Cutting a C₂₂H₁₆ dication with four hexagons into fragments: lower bounds in the Hubbard model

The neutral parent is C₂₂H₁₆, with the SMILES C=Cc1ccc2c(ccc3ccc4cccc(C=C)c4c32)c1. Its 22 carbons, numbered in that order, have one π orbital each, and the 25 bonds are 1–2–…–19, 20–21, 3–22, 6–21, 7–22, 10–21, 13–20 and 17–20. The Hamiltonian is H = −t Σ hᵢⱼ + U Σ nᵢ↑nᵢ↓, where hᵢⱼ = Σσ (c†ᵢσ cⱼσ + h.c.) hops along a bond. Here t = 1 and U = 4, so energies are in units of t.

We bound E₀, the lowest energy of this finite lattice model with 20 π electrons, using interacting pieces of at most six atoms.

Bounds are rounded outwards (lower ones down, upper ones up), unless marked “about”. Gaps and percentages come from the printed numbers.

From above, the best determinant found, with Sᶻ = 1, gives −13.195 and a matrix-product state of bond dimension 300 gives E₀ ≤ −16.344, with a hopping energy of −24.2. For a lower bound, put xᵢ = nᵢ − 1 and qᵢ = xᵢ²/2. Since Σxᵢ = −2, the on-site terms equal 4Σqᵢ − 4, and any multiple μ(Σxᵢ + 2) can be subtracted. If H is cut into pieces, E₀ is at least the sum of their lowest eigenvalues, each taken over all electron numbers N and spins S (Anderson's bound).

Start with the bonds. Each term is shared equally among those of the 25 pieces that contain it. Here μ = −2.4, which leaves a constant of 0.8. Like pieces share a row.

piece | how many | N, S | energy ≥
−h₁₂ + 4q₁ + 2q₂ + 2.4x₁ + 1.2x₂ | 2 | 1, 1/2 | −1.305
−h₂₃ + 2q₂ + (4/3)q₃ + 1.2x₂ + 0.8x₃ | 12 | 2, 0 | −1.350
−h₄₅ + 2(q₄ + q₅) + 1.2(x₄ + x₅) | 5 | 2, 0 | −1.237
−h₆₇ + (4/3)(q₆ + q₇) + 0.8(x₆ + x₇) | 6 | 2, 0 | −1.442

So E₀ ≥ 0.8 − 2×1.305 − 12×1.350 − 5×1.237 − 6×1.442 = −32.847. The pieces' ground states disagree: ⟨q₂⟩ is 0.158 in {2, 3} but 0.225 in {1, 2} (the trial state has 0.119). Moving a little of a term to the piece where it contributes the higher energy raises the sum.

The next table tunes the shares, then adds a free-electron piece that spans the whole graph (its minimum is −Σ|one-electron levels|), and then lets overlapping pieces trade terms Sᵢ·Sⱼ, xᵢxⱼ and longer hops that cancel in the sum. Each entry has its own tuned μ. A piece that lies inside a larger one is dropped. A linking piece is a bond that those rings miss, with its neighbours if that makes at most six.

pieces | how many | atoms in each | equal | tuned | free piece | trades | gap/hopping energy | seconds
bonds | 25 | 2 | −32.82 | −32.44 | −24.90 | −24.90 | 35% | 6.6
stars (an atom and its neighbours) | 20 | 3–4 | −21.38 | −19.93 | −19.93 | −19.67 | 14% | 11
connected triples | 36 | 3 | −23.85 | −22.58 | −21.63 | −20.98 | 19% | 19
hexagons with linking pieces | 6 | 5–6 | −20.05 | −19.49 | −19.19 | −18.87 | 10% | 21
connected sets of four | 61 | 4 | −23.24 | −19.51 | −19.51 | −19.11 | 11% | 230
bonds with all their neighbours | 23 | 4–6 | −21.24 | −18.92 | −18.92 | −18.36 | 8.3% | 120

For the bonds with all their neighbours, the three steps remove 47%, 0% and 11% of the equal shares' gap. Without the free piece, the tuned bonds do worse than simply dropping U, which gives about −29.12.

Here is a whole certificate on the hexagons with linking pieces, with the shares from the column “free piece” rounded. Here μ = −1.3, which leaves a constant of −1.4. A piece's slack is its mean in the trial state less its bound.

piece | copies | N, S | energy ≥ | slack
−(h₁₂ + h₂₃) − 0.3(h₃₄ + h₃,₂₂) + 4(q₁ + q₂) + 2.4q₃ + 0.5(q₄ + q₂₂) + 1.3(x₁ + x₂) + 0.7x₃ + 0.1(x₄ + x₂₂) | 1 | 4, 0 | −1.734 | 0.196
−0.7(h₃₄ + h₃,₂₂) − h₄₅ − 0.8(h₅₆ + h₇,₂₂) − 0.5h₆₇ + 1.6q₃ + 3.5(q₄ + q₂₂) + 4q₅ + 2.5q₆ + 2.2q₇ + 0.6x₃ + 1.2(x₄ + x₂₂) + 1.3x₅ + 0.5(x₆ + x₇) | 1 | 6, 0 | −2.935 | 0.417
−0.3h₆₇ − 0.5h₆,₂₁ − 0.8h₇₈ − h₈₉ − 0.9h₉,₁₀ − 0.4h₁₀,₂₁ + 1.5q₆ + 1.8q₇ + 4(q₈ + q₉) + 2q₁₀ + 1.9q₂₁ + 0.7x₆ + 0.8x₇ + 1.3(x₈ + x₉) + 0.6(x₁₀ + x₂₁) | 1 | 5, 1/2 | −2.637 | 0.627
−0.9h₁₀,₁₁ − 0.4(h₁₀,₂₁ + h₁₃,₂₀) − h₁₁,₁₂ − 0.8h₁₂,₁₃ − 0.5h₂₀,₂₁ + 2(q₁₀ + q₁₃) + 4(q₁₁ + q₁₂) + 1.7q₂₀ + 2.1q₂₁ + 0.7(x₁₀ + x₁₃) + 1.3(x₁₁ + x₁₂) + 0.8x₂₀ + 0.6x₂₁ | 1 | 5, 1/2 | −2.612 | 0.531
−0.8h₁₃,₁₄ − 0.4(h₁₃,₂₀ + h₁₇,₂₀) − (h₁₄,₁₅ + h₁₅,₁₆) − 0.6h₁₆,₁₇ + 2q₁₃ + 4(q₁₄ + q₁₅) + 3.3q₁₆ + 1.3q₁₇ + 1.5q₂₀ + 0.6(x₁₃ + x₁₇) + 1.3(x₁₄ + x₁₅) + 1.2x₁₆ + 0.4x₂₀ | 1 | 5, 1/2 | −2.769 | 0.301
−0.4h₁₆,₁₇ − (h₁₇,₁₈ + h₁₈,₁₉) − 0.5h₁₇,₂₀ + 0.7q₁₆ + 2.7q₁₇ + 4(q₁₈ + q₁₉) + 0.8q₂₀ + 0.1(x₁₆ + x₂₀) + 0.7x₁₇ + 1.3(x₁₈ + x₁₉) | 1 | 5, 1/2 | −1.913 | 0.226
−0.2(h₅₆ + h₆₇ + h₇₈ + h₇,₂₂ + h₁₀,₂₁ + h₁₂,₁₃ + h₁₃,₁₄ + h₁₃,₂₀) − 0.5(h₆,₂₁ + h₂₀,₂₁) − 0.1(h₉,₁₀ + h₁₀,₁₁ + h₁₇,₂₀) + 0.1(x₆ + x₂₁) | 1 | free | −3.372 | 0.730

So E₀ ≥ −1.4 − 1.734 − 2.935 − 2.637 − 2.612 − 2.769 − 1.913 − 3.372 = −19.372. The slacks add up to 3.028, which is this certificate's gap, and 24% of that lies in the free piece. The best entry in the table of all the cuts gives −18.36 ≤ E₀ ≤ −16.344.